The Hartree–Fock weight in the resorufin anion, from energy moments

The resorufin anion, C₁₂H₆NO₃⁻, has the SMILES O=c1ccc2nc3ccc([O-])cc3oc-2c1, whose order numbers its heavy atoms. It is held planar, with these (y, z) in Å and their images under y → −y: O1 (−4.74, −1.34), C2 (−3.65, −0.73), C3 (−3.59, 0.74), C4 (−2.41, 1.42), C5 (−1.15, 0.74), N6 (0, 1.43), C12 (2.36, −1.41), C13 (1.19, −0.70), O14 (0, −1.39). Hydrogens lie on the outer bisectors, with C–H = 1.09 Å. Ĥ is the Coulomb Hamiltonian of 6 of its 18 valence π electrons (104 electrons in all are frozen) in 10 orbitals: π₇² π₈² π₉² of Hartree–Fock (RHF) in 6-31G, and the 7 virtual π combinations closest to the STO-3G space. Its rounded integrals define a finite-basis problem, not the continuum one. Energies are in mEh, with totals counted from E(RHF) = −736.647 Eh. The Fock levels are π₇ −247 (19% each on C3 and C9), π₈ −208 (25% each on C12 and C16), π₉ −124 (19% each on C5 and C7), π₁₀ 190 (27% on N6), π₁₁ 327 (19% each on C13 and C15), π₁₂ 354 (19% each on C4 and C8), π₁₃ 367 (13% each on C4 and C8), π₁₄ 426 (18% each on C10 and C2), π₁₅ 547 (13% each on C10 and C2) and π₁₆ 588 (11% each on C5 and C7). Percentages are uncertified weights of orbitals on atoms and, below, of vectors in excitations i → a of the RHF determinant (only the largest are listed).

ψ is the lowest of 2510 ¹A₁ states (in C₂v), with energy E₀. Bound w = |⟨Φ|ψ⟩|², for the RHF determinant Φ, from its Lanczos coefficients a_k (diagonal) and b_k, which encode its energy moments, and a sharp floor under the second level. Bounds are rounded outwards. Widths are taken from the printed bounds; other table entries, intermediate steps and diagnostics use unrounded values.

As exceptions, (V/D)², the share of the variance and the share of the slack come from the printed numbers.

The second ¹A₁ level (62% π₈ → π₁₀), rounded down, is β = 182. A verified Cholesky factorization of Ĥ − β plus a rank-one term proves that only ψ lies below it (this step needs the whole matrix, and is not timed below). So w is Φ's whole weight below 182. These are the heaviest excitations in ψ, each with the norm V and mean energy D of its part of ĤΦ, and the first-order weight (V/D)² (all uncertified):
excitation | coupling V | energy D | (V/D)² | weight in ψ
π₉² → π₁₀² | 41 | 368 | 0.012 | 0.0092
π₈ π₉ → π₁₀ π₁₁ | 29 | 569 | 0.0026 | 0.0034
π₇ π₉ → π₁₀ π₁₂ | 29 | 645 | 0.0020 | 0.0027
π₇² → π₁₀² | 38 | 619 | 0.0038 | 0.0027
π₇ π₉ → π₁₀ π₁₁ | 36 | 634 | 0.0032 | 0.0025

Their V² make up 20% of the variance, b₁² = 176.91². With a₁ = 0, Cantelli's inequality gives w ≥ 182²/(182² + 176.91²) ≈ 0.514. Next, a₂ = 916.50, so the Ritz values are 458.25 ∓ √(458.25² + 176.91²) = −32.96 and 949.46. As E₀ is below the first, averaging (Ĥ − 949.46)² in Φ gives w ≤ (176.91² + 949.46²)/982.42² ≈ 0.967 (Gauss). For the other side, the pivots of the Lanczos matrix minus β start from d₁ = −182, with d₂ = 916.50 − 182 + 176.91²/182 = 906.5. Closing the chain with a* = β + b₂²/d₂ = 182 + 350.24²/906.5 = 317.3 makes β an eigenvalue, with the levels −49.5, 182 and 1101.4 (Gauss–Radau) and the lowest eigenvector (1, −0.2801, 0.2674). No spectrum with these moments has less weight below β (Chebyshev–Markov–Stieltjes), so w ≥ 1/(1 + 0.2801² + 0.2674²) ≈ 0.869.

Repeating this for 10 steps (40 ms to find a_k and b_k), the lowest levels also enclose E₀ (Lehmann, Ritz). The last column uses the uncertified w = 0.94759:
k | a_k | b_k | d_k | a* | E₀ ≥ | E₀ ≤ | w ≥ | w ≤ | width/(1 − w)
1 | 0 | 177 | −182 | 10 | −172.0 | 0 | 0.514 | 1 | 9.3
2 | 916 | 350 | 906 | 317 | −49.6 | −32.9 | 0.869 | 0.967 | 1.9
3 | 1355 | 662 | 1037 | 604 | −39.9 | −36.2 | 0.929 | 0.958 | 0.55
4 | 1529 | 794 | 925 | 864 | −38.4 | −37.1 | 0.941 | 0.954 | 0.25
5 | 1871 | 995 | 1007 | 1164 | −37.93 | −37.44 | 0.9455 | 0.9510 | 0.10
6 | 2065 | 969 | 900 | 1225 | −37.82 | −37.61 | 0.9468 | 0.9494 | 0.050
7 | 2030 | 981 | 805 | 1377 | −37.779 | −37.700 | 0.9472 | 0.9485 | 0.025
8 | 2277 | 1001 | 900 | 1294 | −37.766 | −37.735 | 0.94744 | 0.94796 | 0.0099
9 | 2206 | 991 | 912 | 1259 | −37.761 | −37.748 | 0.94752 | 0.94775 | 0.0044
10 | 2029 | 878 | 771 | 1181 | −37.7583 | −37.7541 | 0.947561 | 0.947650 | 0.0017

At k = 3, 64% of the slack is in the lower bound, whose spectrum puts 0.038 at 182. The true second level has 0.0051, and the heaviest excited levels have 0.0051 at 183 (62% π₈ → π₁₀), 0.0030 at 209 (42% π₇ → π₁₀) and 0.0022 at 362 (31% π₈ → π₁₄), uncertified. Lowering β to 72 or 6 would leave w ≥ 0.869 or 0.603. Knowing E₀ = −37.76 would give Eckart's w ≥ 182/219.76 ≈ 0.828, and Gordon's w ≤ 1/(1 + (37.76/176.91)²) ≈ 0.957, and then [0.936, 0.952] at k = 2, [0.9451, 0.9491] at k = 3 and [0.9469, 0.9483] at k = 4.